Bounds from closed walks for the Hubbard model on the rectangular lattice at n = 1

Spin-½ electrons move on an infinite two-dimensional lattice. The bond vectors, in the lattice basis, are of two types:
  α (chains): (1,0), with t = 1
  β (between chains): (0,1), with t = 0.3
Each site has four bonds.

  H = −Σ_bonds t T_ij + Σ_sites U d_i,

with T_ij = Σ_σ (c†_iσ c_jσ + h.c.), n_i = n_i↑ + n_i↓ and d_i = n_i↑ n_i↓. Here U = 8. There is n = 1 electron per site, and e is the ground-state energy per site. What do closed walks prove about e and ⟨d⟩?

Bounds are rounded outwards (lower ones down, upper ones up). Gaps come from the printed bounds, as does the percentage after “at least”, which is rounded down.

The Langer–Mattis bound. The lattice is bipartite, so averaging over particle–hole conjugation makes every ⟨n_iσ⟩ = ½. Then b_iσ = (2n_i,−σ − 1)c_iσ has {b, b†} = 1 and ⟨{c, b†}⟩ = 0, so c and b obey Pauli's principle as two orbitals would. Since d = (c†b + b†c)/4 + n_σ/2, H is quadratic in them apart from U/4 per site, and a level ε of the hopping matrix gives the block [[ε, 1], [1, 0]] for each spin. Filling the negative levels gives
  e ≥ 2 − avg √(ε² + 4),
where avg is the mean over that matrix's spectrum. The Fermi sea in a staggered magnetic field ±Δ has ⟨d_i⟩ = ¼ − m_i², m_i being its staggered shift of ⟨n_i↑⟩. With |U|m² ≥ 2Δm − Δ²/|U|,
  e ≤ 2 + Δ²/8 − avg √(ε² + Δ²).

The band is ε = −2 cos k₁ − 0.6 cos k₂. Let w count the walks of j steps to each site, weighted by the product of their t. Then Σw², averaged over the start, is M_2j = avg ε^2j.
  From the origin, by j:
    1: 1 on (−1,0), (1,0); 0.3 on (0,−1), (0,1). Σw² = 2.18.
    2: 2.18 on (0,0); 1 on (−2,0), (2,0); 0.6 on (−1,−1), (−1,1), (1,−1), (1,1); 0.09 on (0,−2), (0,2). Σw² = 8.2086.
    3: 3.54 on (−1,0), (1,0); 1.881 on (0,−1), (0,1); 1 on (−3,0), (3,0); 0.9 on (−2,−1), (−2,1), (2,−1), (2,1); 0.27 on (−1,−2), (−1,2), (1,−2), (1,2); 0.027 on (0,−3), (0,3). Σw² = 37.67258.
    4: 8.2086 on (0,0); 5.08 on (−2,0), (2,0); 3.924 on 4 sites; 1.2 on 4 sites; 1.1124 on (0,−2), (0,2); 1 on (−4,0), (4,0); 0.54 on 4 sites; 0.108 on 4 sites; 0.0081 on (0,−4), (0,4). Σw² ≈ 192.03.
    5: 15.643 on (−1,0), (1,0); 10.6443 on (0,−1), (0,1); 6.81 on 4 sites; 6.8 on (−3,0), (3,0); 2.862 on 4 sites; 1.5 on 4 sites; 1 on (−5,0), (5,0); 0.9 on 4 sites; 0.55215 on (0,−3), (0,3); 0.27 on 4 sites; 0.0405 on 4 sites; 0.00243 on (0,−5), (0,5). Σw² ≈ 1041.9.
Carried on to j = 6, this gives M_2 = 2.18, M_4 = 8.2086, M_6 = 37.67258, M_8 ≈ 192.03, M_10 ≈ 1041.9 and M_12 ≈ 5885.0. Numbers marked ≈ are rounded from exact fractions, which the later steps use.

In x = ε², the square root has negative even derivatives and positive odd ones. So Gauss's quadrature overestimates its mean, and Radau's, with an extra node at x = 0, underestimates it.
  One Gauss node, at M_2: e ≥ 2 − √(2.18 + 4) ≥ −0.4860.
  One Radau node, at M_4/M_2 ≈ 3.7654 with weight M_2²/M_4 ≈ 0.57895, and Δ = 3.7: 2 + 1.71125 − (0.42105) × 3.7 − (0.57895)√(3.7654 + 13.69) gives e ≤ −0.2654.
More nodes are zeros of the orthogonal polynomials P_(j+1) = εP_j − a_j P_(j−1), with a_j = 2.18, 17281/10900, ≈1.9570, ≈1.6965, ≈1.6211, ≈1.7752. An equation with ≈ has rounded coefficients, and the nodes solve the exact one. Each sum is of weight × square root, and its bound is certified from unrounded values.
  Gauss, to M_6: x² − 5.7224x + 4.2663 ≈ 0 at 0.88125 and 4.84117; 0.67203 × 2.20936 + 0.32797 × 2.97341 ≈ 2.45995, so e ≥ −0.4600.
  Radau, to M_8, Δ = 3.7: x² − 7.4189x + 10.654 ≈ 0 at 1.94714 and 5.47179; 0.25245 × 3.70000 + 0.54202 × 3.95438 + 0.20553 × 4.37742 ≈ 3.97711, so e ≤ −0.2658.
  Gauss, to M_10: x³ − 9.04x² + 19.931x − 6.9161 ≈ 0 at 0.42512, 2.79564 and 5.81927; 0.44551 × 2.10360 + 0.40882 × 2.60684 + 0.14567 × 3.13357 ≈ 2.45937, so e ≥ −0.4594.
  Radau, to M_12, Δ = 3.7: x³ − 10.815x² + 33.101x − 25.83 ≈ 0 at 1.19604, 3.57025 and 6.04899; 0.18485 × 3.70000 + 0.42032 × 3.85824 + 0.28685 × 4.15455 + 0.10798 × 4.44286 ≈ 3.97711, so e ≤ −0.2658.
Walks of 16, 24 or 32 steps give −0.4594 ≤ e ≤ −0.2658, in <0.1 s. By Radau's rule the lower formula is at most −0.4593.

Anderson's bound instead spreads one cell of H − μN over equivalent terms of an operator h on the sites 01 02 10 11 12 21, numbered from 1, and takes its lowest level over all particle numbers. Sites are named by position, so 10 is the site at (1,0). The best weights, at μ = 4, round to
  h = −0.51 T_14 − 0.49 T_46 − 0.02 T_12 − 0.13 T_34 − 0.15 T_45 + 0.75 d_1 + 0.03 d_2 + 6.66 d_4 + 0.56 d_6 − 0.38 n_1 − 0.01 n_2 − 3.33 n_4 − 0.28 n_6.
With 0, 1, 2, … electrons the lowest levels are about 0.00, −3.50, −4.19, −4.432, −4.444, −4.450, −4.450, −4.450, −4.444, −4.422, −4.19, −3.50, 0.00. The proved minimum gives e ≥ −4.4496 + 4 = −0.4496. A separate certificate, not shown, has less rounded coefficients, and its own minimum over all particle numbers gives −0.4464.
Below, U varies, and the best bounds' gap is relative to |upper bound|.
U | Langer–Mattis | cluster | upper bound | gap
2 | −0.9328 | −1.0589 | −0.8119 | 15%
4 | −0.7080 | −0.7721 | −0.4981 | 42%
8 | −0.4594 | −0.4464 | −0.2658 | 68%
16 | −0.2584 | −0.2194 | −0.1353 | 62%
32 | −0.1344 | −0.1048 | −0.0679 | 54%
The cluster is better at U = 8, 16 and 32. At large U the two formulas tend to −4.36/|U| and −2.18/|U|.

At U = 8, a matrix-product state of bond dimension 120 on independent strips improves the upper bound to −0.3326, so at least 34% of the gap between the two 32-step bounds lies on the upper side. Thus −0.4464 ≤ e ≤ −0.3326. The lower bound comes from the separate certificate for the cluster. Since e is concave in U with slope ⟨d⟩, the chord to U = 16 gives ⟨d⟩ ≥ (−0.2194 + 0.3326)/8 ≥ 0.014, and that to U = 4 gives ⟨d⟩ ≤ (−0.3326 + 0.7080)/4 ≤ 0.094. Uncertified, the lower formula's slope is 0.042, and the best trial state has 0.037.